A static Holstein distortion of the spinless t–V model on the zigzag ladder at n = 1/2

Spinless fermions move on an infinite one-dimensional lattice with sites A and B in each cell. Each cell's bonds, with the far end's cell offset in brackets, are of two types:
  α (first neighbours): A–B, B–A(1), with t = 1, V = 4
  β (second neighbours): A–A(1), B–B(1), with t = 0.3, V = 1.2
Each site has four bonds.

  H = Σ_bonds [−t T_ij + V q_i q_j],

with T_ij = c†_i c_j + h.c. and q_i = n_i − ½. There are n = 1/2 fermions per site, or 1 per cell, and e is the ground-state energy per site. A static distortion adds u n_i to H on A, and subtracts it on B, at an elastic cost Ku² per site, with |u| ≤ 4. For which K does the minimum of Φ = e(u) + Ku² provably lie at u ≠ 0, and where?

Bounds on e, Φ and |u| are rounded outwards (lower ones down, upper ones up), and the limits on K down. Gaps come from the printed numbers.

Lower bounds come from Anderson's argument. In a symmetry-averaged state equivalent terms have equal means, so one cell of H − μ Σ q_i has the same mean as any cluster operator h with the same total coefficient for each type of term. That mean is at least the lowest level of h over all particle numbers. All sites are equivalent. At u ≠ 0 only the symmetries that keep the distortion count, so some types split. The coefficients are optimized on the sites A0 B0 A1 B1 A2 B2, and then on A0 B0 A1 B1 A2 B2 A3 B3 A4 B4 A5 B5 A6, there with T_ij and q_i q_j allowed on further pairs, in 4 s a point. Sites are named by position, so B1 is site B of cell 1. Upper bounds are from matrix-product states of bond dimension up to 56. The gap between the two is given relative to the energy 1.1122 that the undistorted trial state gains over uncorrelated sites, filled at random. At u = 0 these have energy 0.

At u = 0, with sites numbered from 1 as listed, the coefficients on six sites, at μ = 0.38, round to
  h = −0.38(T_12 + T_56)/2 − 0.91(T_23 + T_45)/2 − 0.71 T_34 − 0.6(T_13 + T_46)/2 + 1.22(q_1 q_2 + q_5 q_6)/2 + 4.36(q_2 q_3 + q_4 q_5)/2 + 2.42 q_3 q_4 + 0.92(q_1 q_3 + q_4 q_6)/2 + 1.48(q_2 q_4 + q_3 q_5)/2 − 0.05(q_1 + q_6)/2 − 0.66(q_2 + q_5)/2 − 0.05(q_3 + q_4)/2.
With 0, 1, 2, … fermions the lowest levels are about 2.98, −0.82, −2.322, −2.330, −2.23, −1.48, 2.22. The proved minimum gives e ≥ −2.3299/2 ≥ −1.1650. A separate certificate, not shown, has less rounded coefficients, and its own minimum over all particle numbers gives −1.1649.

At u = 2, the coefficients on six sites, at μ = 2.005, round to
  h = −0.103 T_12 − 0.196 T_23 − 0.866 T_34 − 0.798 T_45 − 0.037 T_56 − 0.116 T_13 − 0.184 T_35 − 0.105 T_24 − 0.195 T_46 + 1.029 q_1 q_2 + 2.882 q_2 q_3 + 2.139 q_3 q_4 + 1.154 q_4 q_5 + 0.796 q_5 q_6 + 0.978 q_1 q_3 + 0.222 q_3 q_5 + 1.065 q_2 q_4 + 0.135 q_4 q_6 − 0.058 q_1 + 0.231 q_3 − 0.178 q_5 − 0.343 q_2 − 3.968 q_4 + 0.306 q_6.
The levels are about 4.60, −1.96, −3.730, −3.730, −3.728, −2.92, 0.59. The proved minimum gives e ≥ −3.7305/2 ≥ −1.8653.

The table's other lower bounds, including all those on 13 sites, come from separate certificates that are not shown. Unless stated otherwise, what follows uses the better lower bound in each row.
u | lower bound, 6 sites | lower bound, 13 sites | upper bound | gap
0 | −1.1649 | −1.1218 | −1.1122 | 0.86%
0.25 | −1.1926 | −1.1697 | – | –
0.5 | −1.2590 | −1.2489 | −1.2488 | 0.0090%
1 | −1.4389 | −1.4364 | −1.4363 | 0.0090%
1.5 | −1.6456 | −1.6447 | −1.6446 | 0.0090%
2 | −1.8653 | −1.8649 | −1.8648 | 0.0090%
2.5 | −2.0929 | −2.0928 | −2.0926 | 0.018%
3 | −2.3258 | −2.3257 | −2.3255 | 0.018%
4 | −2.8012 | −2.8011 | – | –

The lattice distorts if some trial state has Φ below the lower bound at u = 0:
  u = 0.5: (−1.1218 + 1.2488)/0.5² proves it for K < 0.508
  u = 1: (−1.1218 + 1.4363)/1² proves it for K < 0.314
  u = 1.5: (−1.1218 + 1.6446)/1.5² proves it for K < 0.232
  u = 2: (−1.1218 + 1.8648)/2² proves it for K < 0.185
  u = 2.5: (−1.1218 + 2.0926)/2.5² proves it for K < 0.155
  u = 3: (−1.1218 + 2.3255)/3² proves it for K < 0.133
So u ≠ 0 for every K < 0.508. The bound from six sites would reach K < 0.335. If the trial energy at u = 0 were exact, the limit would be 0.546.

A symmetry reverses u, and e is concave in u since H is linear in it. So between grid points e lies above the chords of the lower bounds. At K = 0.41 the best trial state has Φ ≤ −1.2488 + 0.41 × 0.5² ≤ −1.1463.
range of u | slope of the chord | Φ is at least | verdict
0 to 0.25 | −0.1916 | −1.1442 | excluded
0.25 to 0.5 | −0.3168 | −1.1517 | possible
0.5 to 1 | −0.375 | −1.1464 | possible
1 to 1.5 | −0.4166 | −1.0264 | excluded
1.5 to 2 | −0.4404 | −0.7222 | excluded
2 to 2.5 | −0.4558 | −0.2249 | excluded
2.5 to 3 | −0.4658 | 0.4697 | excluded
3 to 4 | −0.4754 | 1.3643 | excluded
Solving for the crossings, and rounding outwards, leaves 0.27 ≤ |u| ≤ 0.51.

At K = 0.28, u = 0.5 gives Φ ≤ −1.1788, which leaves 0.49 ≤ |u| ≤ 0.85. At K = 0.8, u = 0 gives Φ ≤ −1.1122, which leaves |u| ≤ 0.31. At K = 3, u = 0 gives Φ ≤ −1.1122, which leaves |u| ≤ 0.1.